Bounds from closed walks for the Hubbard model on the stacked square-octagon lattice at n = 1

Spin-½ electrons move on an infinite three-dimensional lattice with sites A, B, C and D in each cell. Each cell's bonds, with the far end's cell offset in brackets, are of three types:
  α (in squares): A–B, A–D, B–C, C–D
  β (between squares): A–C(1,0,0), B–D(0,1,0)
  γ (between layers): A–A(0,0,1), B–B(0,0,1), C–C(0,0,1), D–D(0,0,1)
Each site has five bonds.

  H = −Σ_bonds t T_ij + Σ_sites U d_i,

with T_ij = Σ_σ (c†_iσ c_jσ + h.c.), n_i = n_i↑ + n_i↓ and d_i = n_i↑ n_i↓. Here t = 1 and U = 2. There is n = 1 electron per site, and e is the ground-state energy per site. What do closed walks prove about e and ⟨d⟩?

Bounds are rounded outwards (lower ones down, upper ones up), and a tiny safety margin can shift even round values. Gaps come from the printed bounds.

The Langer–Mattis bound. The lattice is bipartite, so averaging over particle–hole conjugation makes every ⟨n_iσ⟩ = ½. Then b_iσ = (2n_i,−σ − 1)c_iσ has {b, b†} = 1 and ⟨{c, b†}⟩ = 0, so c and b obey Pauli's principle as two orbitals would. Since d = (c†b + b†c)/4 + n_σ/2, H is quadratic in them apart from U/4 per site, and a level ε of the hopping matrix gives the block [[ε, 0.25], [0.25, 0]] for each spin. Filling the negative levels gives
  e ≥ 0.5 − avg √(ε² + 0.25),
where avg is the mean over that matrix's spectrum. The Fermi sea in a staggered magnetic field ±Δ has ⟨d_i⟩ = ¼ − m_i², m_i being its staggered shift of ⟨n_i↑⟩. With |U|m² ≥ 2Δm − Δ²/|U|,
  e ≤ 0.5 + Δ²/2 − avg √(ε² + Δ²).

At wave vector k the levels solve ε⁴ + (8 cos k₃)ε³ + (6 + 12 cos 2k₃)ε² + (4 cos k₁ + 4 cos k₂ + 8 cos 3k₃)ε − 5 − 2 cos(k₁ + k₂) + 4 cos(k₁ + k₃) + 4 cos(k₁ − k₃) − 2 cos(k₁ − k₂) + 4 cos(k₂ + k₃) + 4 cos(k₂ − k₃) − 4 cos 2k₃ + 2 cos 4k₃ = 0. Let w count the walks of j steps to each site. Then Σw², averaged over the start, is M_2j = avg ε^2j.
  From A (and likewise B, C and D), by j:
    1: 1 on A(0,0,−1), B, D, A(0,0,1), C(1,0,0). Σw² = 5.
    2: 5 on A; 2 on B(0,0,−1), D(0,0,−1), C, B(0,0,1), D(0,0,1), C(1,0,−1), C(1,0,1); 1 on B(0,−1,0), A(0,0,−2), A(0,0,2), D(0,1,0), B(1,0,0), D(1,0,0). Σw² = 59.
    3: 12 on 4 sites; 11 on C(1,0,0); 6 on C(0,0,−1), C(0,0,1); 3 on 14 sites; 2 on A(−1,0,0), A(1,0,0); 1 on 8 sites. Σw² = 911.
    4: 59 on A; 38 on C; 36 on 4 sites; 32 on C(1,0,−1), C(1,0,1); 22 on A(0,0,−2), A(0,0,2); 20 on 4 sites; 12 on C(0,0,−2), C(0,0,2); 8 on 4 sites; 6 on 8 sites; 4 on 18 sites; 2 on 7 sites; 1 on 6 sites. Σw² = 15879.
    5: 189 on B, D; 185 on A(0,0,−1), A(0,0,1); 163 on C(1,0,0); 130 on C(0,0,−1), C(0,0,1); 80 on 4 sites; 70 on 10 sites; 58 on A(−1,0,0), A(1,0,0); 35 on A(0,0,−3), A(0,0,3); 32 on A(0,−1,0), A(0,1,0); 31 on 4 sites; 20 on 6 sites; 10 on 34 sites; 5 on 14 sites; 4 on C(−1,0,0); 3 on 4 sites; 2 on 4 sites; 1 on 6 sites. Σw² = 296155.
Carried on to j = 6, this gives M_2 = 5, M_4 = 59, M_6 = 911, M_8 = 15879, M_10 = 296155 and M_12 = 5771465.

In x = ε², the square root has negative even derivatives and positive odd ones. So Gauss's quadrature overestimates its mean, and Radau's, with an extra node at x = 0, underestimates it.
  One Gauss node, at M_2: e ≥ 0.5 − √(5 + 0.25) ≥ −1.7913.
  One Radau node, at M_4/M_2 = 11.8 with weight M_2²/M_4 = 25/59, and Δ = 0.7: 0.5 + 0.245 − (34/59) × 0.7 − (25/59)√(11.8 + 0.49) gives e ≤ −1.1438.
More nodes are zeros of the orthogonal polynomials P_(j+1) = εP_j − a_j P_(j−1), with a_j = 5, 6.8, 537/85, 52595/9129, ≈6.2147, ≈6.4031. Numbers marked ≈ are rounded from exact fractions, which the later steps use. An equation with ≈ has rounded coefficients, and the nodes solve the exact one. Each sum is of weight × square root, and its bound is certified from unrounded values.
  Gauss, to M_6: 17x² − 308x + 537 = 0 at 1.95431 and 16.16333; 0.78565 × 1.48469 + 0.21435 × 4.05134 ≈ 2.03485, so e ≥ −1.5349.
  Radau, to M_8, Δ = 0.51: 537x² − 12823x + 53470 = 0 at 5.38361 and 18.49535; 0.39346 × 0.51000 + 0.47425 × 2.37565 + 0.13229 × 4.33076 ≈ 1.90023, so e ≤ −1.2701.
  Gauss, to M_10: x³ − 30.094x² + 212.17x − 196.31 ≈ 0 at 1.08672, 9.05317 and 19.95375; 0.62946 × 1.15617 + 0.28234 × 3.05011 + 0.08820 × 4.49486 ≈ 1.98538, so e ≥ −1.4854.
  Radau, to M_12, Δ = 0.44: x³ − 36.497x² + 365.07x − 833.88 ≈ 0 at 3.24113, 12.24571 and 21.00995; 0.30083 × 0.44000 + 0.45378 × 1.85330 + 0.18557 × 3.52694 + 0.05982 × 4.60473 ≈ 1.90330, so e ≤ −1.3065.
Walks of 16 steps give −1.4687 ≤ e ≤ −1.3237, and of 24 steps give −1.4589 ≤ e ≤ −1.3363, and of 32 steps give −1.4564 ≤ e ≤ −1.3405, in <0.1 s. By Radau's rule the lower formula is at most −1.4544.

Anderson's bound instead spreads one cell of H − μN over equivalent terms of an operator h on the sites A000 A001 B001 D001 A002 C101, numbered from 1, and takes its lowest level over all particle numbers. Sites are named by position, so B100 is site B of cell (1,0,0). The best weights, at μ = 1, round to
  h = −4(T_23 + T_24)/2 − 2 T_26 − 4(T_12 + T_25)/2 + 8 d_2 − 4 n_2.
With 0, 1, 2, … electrons the lowest levels are about 0.00, −6.90, −11.165, −11.165, −11.165, −11.165, −11.165, −11.165, −11.165, −11.165, −11.165, −6.90, 0.00. The proved minimum gives e ≥ [−11.1652 + 1 × 4]/4 = −1.7913.
Below, U varies, and the best bounds' gap is relative to |upper bound|.
U | Langer–Mattis | cluster | upper bound | gap
0.5 | −1.7331 | −2.1146 | −1.6990 | 2.0%
1 | −1.6296 | −2.0001 | −1.5773 | 3.3%
2 | −1.4564 | −1.7913 | −1.3405 | 8.6%
4 | −1.1979 | −1.4495 | −0.9570 | 25%
8 | −0.8704 | −1.0001 | −0.5711 | 52%
The cluster is better in no row. At large U the two formulas tend to −10/|U| and −5/|U|.

Thus, at U = 2, −1.4564 ≤ e ≤ −1.3405. The lower bound comes from walks of 32 steps, by a separate certificate that is not shown. Since e is concave in U with slope ⟨d⟩, the chord to U = 8 gives ⟨d⟩ ≥ (−0.8704 + 1.3405)/6 ≥ 0.078, and that to U = 0 gives ⟨d⟩ ≤ (−1.3405 + 1.8506)/2 ≤ 0.256, no better than the obvious ¼. The bound −1.8506 at U = 0 is from the same Gauss rule. Uncertified, the 32-step lower bound's slope is 0.155.